A nuclear rotor with two frozen quasiparticles at spin 7: bounds from sums of squares

A rigid core with rotational constants a_k = 3, 6, 1 carries a fixed angular momentum j = (11/2, 0, 11/2). Its energy is Σ a_k (S_k − j_k)², less the constant 121. On the 15 states of S = 7, with [S_x, S_y] = iS_z,
H = 3 S_x² + 6 S_y² + S_z² − 33 S_x − 11 S_z.
Bound the lowest eigenvalue E.

Bounds are rounded outwards (lower ones down, upper ones up). Gaps and percentages come from the printed numbers, unless stated otherwise.

A coherent state along the unit vector n has ⟨S_x²⟩ = 45.5 n_x² + 3.5, so ⟨H⟩ = 136.5 n_x² + 273 n_y² + 45.5 n_z² − 231 n_x − 77 n_z + 35. At n = (√0.5904, 0, 0.64), E ≤ −92.54. At the unrounded minimum the curvatures of ⟨H⟩/S are 27.86 and 82.10, so harmonic fluctuations would lower its −92.550 by (√82.10 − √27.86)²/4, to −96.127 (uncertified). With m the projection on the unrounded best n, the states m = 6 and 5 lie 55.0 and 106 above m = 7, and |⟨7|H|5⟩| ≈ 19.9. Mixing m ≥ 5 gives E ≤ −96.161, m ≥ 3 gives E ≤ −96.547 and m ≥ −1 gives E ≤ −96.614.

Berezin–Lieb. H is an integral over coherent-state projectors, which resolve the identity, of a function found by S_x → 8 n_x and S_x² → 8·8.5 n_x² − 4. So E is at least that function's minimum on the sphere. The function is 204 n_x² + 408 n_y² + 68 n_z² − 264 n_x − 88 n_z − 40. Adding −6.8 (n² − 1) and completing squares, E ≥ −40 + 6.8 − 132²/197.2 − 44²/61.2 ≥ −153.20.

Real squares. Adding 0.06 times the Casimir S_x² + S_y² + S_z² = 56 gives H + 3.36 = 3.06 S_x² + 6.06 S_y² + 1.06 S_z² − 33 S_x − 11 S_z. Completing each square, E ≥ −3.36 − 16.5²/3.06 − 5.5²/1.06 ≥ −120.87. Equality would need the sharp values S_x ≈ 5.39, S_y = 0 and S_z ≈ 5.19, against ΔS_y ΔS_z ≥ |⟨S_x⟩|/2 ≈ 2.695.

Complex squares are positive too, and bring in the commutators:
A = 2.9 S_x + 3.35 iS_y − 15.825, A†A = 8.41 S_x² + 11.2225 S_y² − 91.785 S_x − 9.715 S_z + 250.430625,
B = 0.9 S_z − 1.35 iS_y − 3.825, B†B = 1.8225 S_y² + 0.81 S_z² − 1.215 S_x − 6.885 S_z + 14.630625.
With −0.1 times the Casimir,
H − 5.6 = 2.9 S_x² + 5.9 S_y² + 0.9 S_z² − 33 S_x − 11 S_z = A†A/2.9 + B†B/0.9 + r S_y² − 15.825²/2.9 − 3.825²/0.9,
where r = 5.9 − 3.35²/2.9 − 1.35²/0.9 ≈ 0.0052 > 0. So E ≥ 5.6 − 15.825²/2.9 − 3.825²/0.9 ≥ −97.02.

Diagonalization gives E ≤ −96.61554, which is about 4.07 below the best coherent state's −92.550. Gaps are shares of that 4.07. The ground state's unrounded moments give ⟨A†A/2.9⟩ ≈ 0.20, ⟨B†B/0.9⟩ ≈ 0.18 and ⟨r S_y²⟩ ≈ 0.010. The harmonic estimate is too high by 12%. The best sums of squares of polynomials of degree d in the spin give these bounds, beside the (uncertified) moments of their dual solutions. Each row has its own certificate, which isn't printed, so d = 1 can beat the rounded squares above.
d | operators | E ≥ | gap | ⟨S_x²⟩ | ⟨S_y²⟩ | ⟨S_z²⟩ | ⟨S_x⟩ | ⟨S_z⟩ | time
1 | 4 | −97.00173 | 9.5% | 32.19 | 1.83 | 21.98 | 5.45 | 4.23 | 20 ms
2 | 9 | −96.61561 | 0.0017% | 31.85 | 1.96 | 22.20 | 5.43 | 4.27 | 60 ms
exact | – | −96.61555 | – | 31.85 | 1.96 | 22.20 | 5.43 | 4.27 | –

For other spins, with the linear terms multiplied by S/7, the energy, that scale and each method's gap are below. The row S = 7 uses the figures above, and the others unrounded ones.
S | E ≤ | scale | Berezin–Lieb | real squares | d = 1 | d = 2
7/2 | −18.41 | 2.10 | 1418% | 564% | 25% | ≤0.01%
7 | −96.61 | 4.07 | 1390% | 596% | 9.5% | 0.0017%
14 | −433.02 | 7.91 | 1395% | 623% | 4.2% | ≤0.01%
28 | −1826.22 | 15.6 | 1401% | 637% | 2.0% | ≤0.01%